Three-index conditions on a few orbitals: trans-diphosphene (HPPH), (8e, 7o)

The model geometry is planar C2h, with these bond lengths in Å: P1–P2 2.03; P1–H1, P2–H2 1.44. Angle: H1–P1–P2 94°. Dihedral: H1–P1–P2–H2 180°. H is the Coulomb Hamiltonian of 8 electrons in the 7 natural orbitals of a ¹Ag CASSCF/cc-pVDZ solution, with 12 inner orbitals (6 ag, 1 bg, 1 au, 4 bu) kept full. This finite model is defined by its integrals in double precision, and its lower bounds say nothing about the continuum.

Orbitals (C2h labels; main atomic weights):
1 (bu): mixed; P 3s 68%, P 3p 27%
2 (bu): mixed; P 3p 53%, H 1s 42%
3 (ag): σ(P–H); H 1s 54%, P 3p 44%
4 (au): π(P1–P2); P 3p 99%
5 (bg): π*(P1–P2); P 3p 100%
6 (bu): σ*(P–H); H 1s 55%, P 3p 36%
7 (ag): mixed; P 3p 50%, H 1s 41%

The determinant Φ with occupations |2222000⟩ lies at −682.6106 hartree. E is H's lowest singlet eigenvalue, in millihartree (mEh) from there, and −E will be called the correlation energy. On which orbitals must T1 and T2′ be imposed to mend the DQG lower bound?

Energy bounds are rounded outwards (lower ones down, upper ones up). The gaps and percentages that follow come from the printed numbers.

⟨H⟩ is linear in the one- and two-electron density matrices (the moments), so its minimum under conditions that every state obeys is a lower bound, here certified in interval arithmetic. The minimizing moments are called the optimum. With annihilators a, occupations n = a†a and their total N, ⟨B†B⟩ ≥ 0 for any linear combination B of monomials aa (D), a†a† (Q) or a†a (G). For aaa (T1) or a†aa (T2), the three-electron terms cancel in ⟨B†B + BB†⟩ ≥ 0. T2′ is ⟨B†B + CC†⟩ ≥ 0, where C is of type a†aa and B adds single annihilators to it. The moments are spin-invariant, and obey the sum rules ⟨X(N − 8)⟩ = ⟨XS_z⟩ = 0 for X = 1 or a†a.

Full CI (139 ¹Ag functions) gives a state Ψ with the leading weights |2222000⟩ 0.909, |2220200⟩ 0.061, |2112011⟩ 0.010, |2202020⟩ 0.0049, |2202002⟩ 0.0026, |0222200⟩ 0.0025 and occupations 1.994, 1.978, 1.972, 1.871, 0.134, 0.028, 0.023. Ψ proves E ≤ −62.2325 and is numerically exact, so a lower bound's gap to that is its own slack. DQG gives E ≥ −67.59 in 0.1 s, a gap of 5.3575 mEh, or 8.6% of the correlation energy.

Restricted to k orbitals, T1 and T2′ are matrices with one row for each operator, or k(2k² − k + 1) spin-adapted rows. The DQG optimum, with (uncertified) occupations 1.991, 1.974, 1.969, 1.867, 0.143, 0.030, 0.026, violates them by over 10⁻⁵ on 8 of the 21 pairs, 34 of the 35 triples and 35 of the 35 quadruples of orbitals. An eigenvalue is the least value of a condition's mean square over B with coefficients of norm 1. Each line below adds the conditions on one of the most violated sets to DQG, or on all sets of a size at once, as separate matrices.
orbitals | rows | lowest eigenvalue | E ≥ | DQG gap closed
{2,5} | 14 | −0.0018 | −67.59 | 0%
{6,7} | 14 | −0.0011 | −67.50 | 1.7%
{3,5,6} | 48 | −0.0024 | −67.57 | 0.4%
{1,2,5} | 48 | −0.0023 | −67.50 | 1.7%
{2,5,6} | 48 | −0.0021 | −67.58 | 0.2%
{3,4,5,6} | 116 | −0.0083 | −67.21 | 7.1%
{2,3,6,7} | 116 | −0.0080 | −66.58 | 19%
{2,4,5,7} | 116 | −0.0037 | −67.39 | 3.7%
{1,2,5,6} | 116 | −0.0035 | −67.31 | 5.2%
all pairs | 294 | – | −67.41 | 3.4%
all triples | 1680 | – | −66.74 | 16%
all quadruples | 4060 | – | −65.21 | 44%

Now grow the best of those quadruples, 2 [mixed], 3 [σ(P–H)], 6 [σ*(P–H)] and 7 [mixed], by adding each time the orbital that exposes the lowest eigenvalue. The DQG optimum violates T1 on the set. Take B₁ = a₆↑a₂↓a₂↑ and B₂ = a₆↑a₃↓a₃↑ (braces are anticommutators).
rounded mean of | Ψ | DQG
{B₁†, B₁} = n₂↑n₂↓n₆↑ + (1−n₂↑)(1−n₂↓)(1−n₆↑) = 1 − n₂↑ − n₂↓ − n₆↑ + n₂↑n₂↓ + n₂↑n₆↑ + n₂↓n₆↑ | 0.0077 | 0.0046
{B₂†, B₂} = n₃↑n₃↓n₆↑ + (1−n₃↑)(1−n₃↓)(1−n₆↑) | 0.0054 | 0.0020
{B₁†, B₂} = [n₆↑ + (1−n₆↑)]a†₂↑a†₂↓a₃↓a₃↑ = a†₂↑a†₂↓a₃↓a₃↑ | 0.0060 | 0.0048
In the last column the cross term's size exceeds the Cauchy–Schwarz limit √(0.0046×0.0020) = 0.0030. For B = B₁ − B₂, ⟨B†B + BB†⟩ = 0.0046 + 0.0020 − 2×0.0048 = −0.0030, against 0.0011 in Ψ.
The DQG optimum violates T2′ on the set. Take B₁ = a†₂↑a₇↑a₆↑ and B₂ = a†₆↓a₆↑a₃↓.
rounded mean of | Ψ | DQG
{B₁†, B₁} = (1−n₂↑)n₆↑n₇↑ + n₂↑(1−n₆↑)(1−n₇↑) = n₂↑ − n₂↑n₆↑ − n₂↑n₇↑ + n₆↑n₇↑ | 0.9744 | 0.9848
{B₂†, B₂} = n₃↓n₆↑(1−n₆↓) + (1−n₃↓)(1−n₆↑)n₆↓ | 0.0061 | 0.0009
{B₁†, B₂} = [n₆↑ + (1−n₆↑)]a†₆↓a†₇↑a₃↓a₂↑ = a†₆↓a†₇↑a₃↓a₂↑ | −0.0532 | −0.0540
In the last column the cross term's size exceeds the Cauchy–Schwarz limit √(0.9848×0.0009) = 0.0298. For B = B₁ + 12B₂, ⟨B†B + BB†⟩ = 0.9848 + 144×0.0009 − 24×0.0540 = −0.1816, against 0.5760 in Ψ. With 116 rows on {2,3,6,7} (0.09 s), E ≥ −66.58: 19% of the DQG gap is closed.

Adding orbital 1, 4 or 5 would expose an eigenvalue of −0.0028, −0.0019 or −0.0025, so 1 [mixed] is next. The previous optimum violates T1 on the enlarged set. Take B₁ = a₃↑a₂↑a₁↑ and B₂ = a₇↑a₆↑a₂↑.
rounded mean of | Ψ | optimum
{B₁†, B₁} = n₁↑n₂↑n₃↑ + (1−n₁↑)(1−n₂↑)(1−n₃↑) = 1 − n₁↑ − n₂↑ − n₃↑ + n₁↑n₂↑ + n₁↑n₃↑ + n₂↑n₃↑ | 0.9719 | 0.9732
{B₂†, B₂} = n₂↑n₆↑n₇↑ + (1−n₂↑)(1−n₆↑)(1−n₇↑) | 0.0003 | 0.0001
{B₁†, B₂} = −[n₂↑ + (1−n₂↑)]a†₁↑a†₃↑a₇↑a₆↑ = −a†₁↑a†₃↑a₇↑a₆↑ | 0.0069 | 0.0202
In the last column the cross term's size exceeds the Cauchy–Schwarz limit √(0.9732×0.0001) = 0.0099. For B = B₁ − 32B₂, ⟨B†B + BB†⟩ = 0.9732 + 1024×0.0001 − 64×0.0202 = −0.2172, against 0.8375 in Ψ.
The previous optimum violates T2′ on the enlarged set. Take B₁ = a†₁↓a₇↑a₃↓ and B₂ = a†₁↓a₆↓a₁↑.
rounded mean of | Ψ | optimum
{B₁†, B₁} = (1−n₁↓)n₃↓n₇↑ + n₁↓(1−n₃↓)(1−n₇↑) = n₁↓ − n₁↓n₃↓ − n₁↓n₇↑ + n₃↓n₇↑ | 0.0087 | 0.0081
{B₂†, B₂} = n₁↑(1−n₁↓)n₆↓ + (1−n₁↑)n₁↓(1−n₆↓) | 0.0003 | 0.0001
{B₁†, B₂} = [(1−n₁↓) + n₁↓]a†₃↓a†₇↑a₆↓a₁↑ = a†₃↓a†₇↑a₆↓a₁↑ | 0.0007 | 0.0023
In the last column the cross term's size exceeds the Cauchy–Schwarz limit √(0.0081×0.0001) = 0.0009. For B = B₁ − 3B₂, ⟨B†B + BB†⟩ = 0.0081 + 9×0.0001 − 6×0.0023 = −0.0048, against 0.0072 in Ψ. With 230 rows on {1,2,3,6,7} (0.2 s), E ≥ −64.72: 54% of the DQG gap is closed.

Adding orbital 4 or 5 would expose an eigenvalue of −0.0025 or −0.0031, so 5 [π*(P1–P2)] is next. The previous optimum violates T1 on the enlarged set. Take B₁ = a₅↑a₃↑a₂↑, B₂ = a₇↑a₅↑a₂↑ and B₃ = a₆↑a₅↑a₃↑.
rounded mean of | Ψ | optimum
{B₁†, B₁} = n₂↑n₃↑n₅↑ + (1−n₂↑)(1−n₃↑)(1−n₅↑) = 1 − n₂↑ − n₃↑ − n₅↑ + n₂↑n₃↑ + n₂↑n₅↑ + n₃↑n₅↑ | 0.06489 | 0.05991
{B₂†, B₂} = n₂↑n₅↑n₇↑ + (1−n₂↑)(1−n₅↑)(1−n₇↑) | 0.00545 | 0.00539
{B₃†, B₃} = n₃↑n₅↑n₆↑ + (1−n₃↑)(1−n₅↑)(1−n₆↑) | 0.00552 | 0.00512
{B₁†, B₂} = −[n₂↑n₅↑ − (1−n₂↑)(1−n₅↑)]a†₃↑a₇↑ = (1 − n₂↑ − n₅↑)a†₃↑a₇↑ | 0.00009 | −0.00481
{B₁†, B₃} = [n₃↑n₅↑ − (1−n₃↑)(1−n₅↑)]a†₂↑a₆↑ = −(1 − n₃↑ − n₅↑)a†₂↑a₆↑ | −0.00037 | 0.00525
{B₂†, B₃} = [n₅↑ + (1−n₅↑)]a†₂↑a†₇↑a₆↑a₃↑ = a†₂↑a†₇↑a₆↑a₃↑ | 0.00543 | 0.00499
For B = B₁ + 4B₂ − 4B₃, the last column gives ⟨B†B + BB†⟩ = 0.05991 + 16×0.00539 + 16×0.00512 − 8×0.00481 − 8×0.00525 − 32×0.00499 = −0.01209, against 0.07033 in Ψ.
The previous optimum violates T2′ on the enlarged set. Take B₁ = a†₂↓a₃↑a₂↑ and B₂ = a†₅↓a₅↑a₃↑.
rounded mean of | Ψ | optimum
{B₁†, B₁} = n₂↑(1−n₂↓)n₃↑ + (1−n₂↑)n₂↓(1−n₃↑) = n₂↓ − n₂↑n₂↓ + n₂↑n₃↑ − n₂↓n₃↑ | 0.0007 | 0.0003
{B₂†, B₂} = n₃↑n₅↑(1−n₅↓) + (1−n₃↑)(1−n₅↑)n₅↓ | 0.0011 | 0.0000
{B₁†, B₂} = −[n₃↑ + (1−n₃↑)]a†₂↑a†₅↓a₅↑a₂↓ = −a†₂↑a†₅↓a₅↑a₂↓ | −0.0002 | −0.0008
In the last column B₂ has a mean square of about zero, which by Cauchy–Schwarz leaves no room for such a cross term. For B = B₁ + B₂, ⟨B†B + BB†⟩ = 0.0003 + 0.0000 − 2×0.0008 = −0.0013, against 0.0014 in Ψ. With 402 rows on {1,2,3,5,6,7} (0.4 s), E ≥ −64.201: 63% of the DQG gap is closed.

Orbital 4 [π(P1–P2)] comes last. With 644 rows on {1,2,3,4,5,6,7} (0.7 s), E ≥ −62.3044: 99% of the DQG gap is closed, and 0.0719 mEh (0.12% of the correlation energy) is left.

Leaving one orbital out loses part of the full gain, from DQG to T1 and T2′ on all orbitals:
orbital | occupation in Ψ | E ≥ | share of the full gain lost
1 [mixed] | 1.994 | −64.162 | 35%
2 [mixed] | 1.978 | −65.57 | 62%
3 [σ(P–H)] | 1.972 | −64.90 | 49%
4 [π(P1–P2)] | 1.871 | −64.201 | 36%
5 [π*(P1–P2)] | 0.134 | −64.203 | 36%
6 [σ*(P–H)] | 0.028 | −65.28 | 56%
7 [mixed] | 0.023 | −65.74 | 65%

So 5 of the 7 orbitals, with 36% of the rows, bring 54% of what all 7 gain.